Forces and potentials from energy bounds for ¹Σ⁺ and ³Σ⁺ in BLi⁶⁺ at R = 2.5 bohr

Two electrons move in the continuum around fixed nuclei: B and Li are a distance R apart, where R = 2.5. In atomic units Ĥ = h₁ + h₂ + 1/r₁₂, with h = −∇²/2 − 5/r_B − 3/r_Li. Energies omit the nuclear repulsion, 15/2.5 = 6. The point group is C∞v, of whose rotations about the z axis only multiples of 45° are used to sort the states. In each of the sectors ¹Σ⁺ (totally symmetric) and ³Σ⁺, the levels are E₀ ≤ E₁ ≤ …, with each multiplet counted once. What does an enclosure of E₀ prove about the exact state?

Bounds are rounded outwards (lower ones and ρ down, upper ones up), and the factor 2λ + 2c − s is rounded up. Relative widths come from the printed numbers.

Certified lower bounds on the levels of h include −13.704 (1σ), −6.526 (2σ), −4.668 (3σ) and −4.091 (4σ). Their sums bound the levels of Ĥ, as the repulsion is positive. Bazley's projection, 1/r₁₂ ≥ (Q r₁₂ Q)⁻¹ with Q spanned by the pairs of 23 orbitals, restores part of it:

sector | some low configurations without repulsion | Bazley's E₀ ≥ | Bazley's E₁ ≥
¹Σ⁺ | (1σ)² −27.408, 1σ 2σ −20.230, 1σ 3σ −18.372 | −24.734 | −19.823
³Σ⁺ | 1σ 2σ −20.230, 1σ 3σ −18.372, 1σ 4σ −17.795 | −19.823 | −17.460

A normalized ψ of K correlated Gaussians has λ = ⟨Ĥ⟩ and r = (Ĥ − λ)ψ. Even with half its kinetic energy, h is certified to stay above −30. So with T the electrons' kinetic energy and any s > 0, Ĥ + c ≥ (T + s)/2 for c = 60 + s/2. Given ρ ≤ E₁ and μ ≥ ⟨r|(Ĥ + c)⁻¹|r⟩, the weighted Temple inequality bounds λ − E₀ by ε = μ(ρ + c)/(ρ − λ). Where Bazley's bound on E₀ is closer, ε is the distance to that. The part χ of ψ orthogonal to the exact state lies above ρ and has ⟨χ|Ĥ − E₀|χ⟩ ≤ ε, so ‖χ‖² ≤ b = ε/(ρ − λ) and ⟨χ|T|χ⟩ ≤ τ = 2ε + (2λ + 2c − s)b. By hydrogen's inequality ⟨χ|1/r|χ⟩ ≤ ‖χ‖‖∇χ‖, its 1/r₁₂ is at most √(bτ), and its Σ1/r over both electrons twice that. For an operator A ≥ 0, √⟨A⟩ obeys the triangle inequality, so the exact mean lies between the two values (√⟨ψ|A|ψ⟩ ± √⟨χ|A|χ⟩)², once the larger is divided by 1 − b. Each step is rounded outwards, with μ covering the rounding of λ, and each ± has one more unit in its last digit for the rounding of the root before it.

¹Σ⁺ has ρ = −19.823, s = 20 and c = 70. Some smaller bases give:

K | λ | μ | ε | b | τ | √(T in ψ) ± √τ | exact T
16 | −24.4323 | 0.00233 | 0.0254 | 0.00552 | 0.444 | 4.693 ± 0.668 | [16, 29]
32 | −24.43328 | 0.000135 | 0.00147 | 0.000319 | 0.0257 | 4.693 ± 0.162 | [20.5, 23.6]
64 | −24.4333342 | 7.08×10⁻⁶ | 0.0000771 | 1.68×10⁻⁵ | 0.00135 | 4.6929 ± 0.0369 | [21.67, 22.38]

At K = 128 (16 s), λ = −24.4333364 and μ = 9.53×10⁻⁷. Rounding up, ε = 0.0000104, b = 0.0000104/4.6103364 = 2.26×10⁻⁶, τ = 2·0.0000104 + 71.14·2.26×10⁻⁶ = 0.000182 and √(bτ) = 2.03×10⁻⁵.

A | mean in ψ | its root ± √(bound in χ) | exact mean | relative width
T | 22.02360 | 4.6929 ± 0.0136 | [21.89, 22.16] | 1.2%
1/r₁₂ | 2.813859 | 1.67746 ± 0.00452 | [2.798, 2.830] | 1.1%
Σ1/r_B | 9.373205 | 3.06157 ± 0.00639 | [9.334, 9.413] | 0.84%
Σ1/r_Li | 0.801590 | 0.89532 ± 0.00639 | [0.790, 0.814] | 3.0%

³Σ⁺ has ρ = −17.46, s = 20 and c = 70. Some smaller bases give:

K | λ | μ | ε | b | τ | √(T in ψ) ± √τ | exact T
16 | −19.808 | 0.0105 | 0.015 | 0.00639 | 0.544 | 4.118 ± 0.739 | [11, 24]
32 | −19.8135 | 0.000958 | 0.0095 | 0.00404 | 0.344 | 4.117 ± 0.588 | [12.4, 22.3]
64 | −19.81399 | 5.65×10⁻⁵ | 0.00127 | 0.000540 | 0.0460 | 4.117 ± 0.216 | [15.2, 18.8]

At K = 128 (14 s), λ = −19.814016 and μ = 5.48×10⁻⁶. Rounding up, ε = 0.000123, b = 0.000123/2.354016 = 5.23×10⁻⁵, τ = 2·0.000123 + 80.38·5.23×10⁻⁵ = 0.00445 and √(bτ) = 0.000483.

A | mean in ψ | its root ± √(bound in χ) | exact mean | relative width
T | 16.95354 | 4.1175 ± 0.0669 | [16.4, 17.6] | 7.1%
1/r₁₂ | 0.40796 | 0.6387 ± 0.0221 | [0.380, 0.437] | 14%
Σ1/r_B | 5.40753 | 2.3254 ± 0.0312 | [5.26, 5.56] | 5.5%
Σ1/r_Li | 3.37928 | 1.8383 ± 0.0312 | [3.26, 3.50] | 7.1%

The total energy E is E₀ ∈ [λ − ε, λ] plus the centres' own 6. The virial theorem gives the force on a uniform stretch, −R dE/dR = E + ⟨T⟩:

state | E | E + ⟨T⟩ | dE/dR | the frame tends to
¹Σ⁺ | [−18.4334, −18.4333] | [3.4566, 3.7267] | [−1.50, −1.38] | expand
³Σ⁺ | [−13.8142, −13.8140] | [2.5858, 3.7860] | [−1.52, −1.03] | expand

The exact means are ordered as follows.
T: ³Σ⁺ < ¹Σ⁺
1/r₁₂: ³Σ⁺ < ¹Σ⁺
Σ1/r_B: ³Σ⁺ < ¹Σ⁺
Σ1/r_Li: ¹Σ⁺ < ³Σ⁺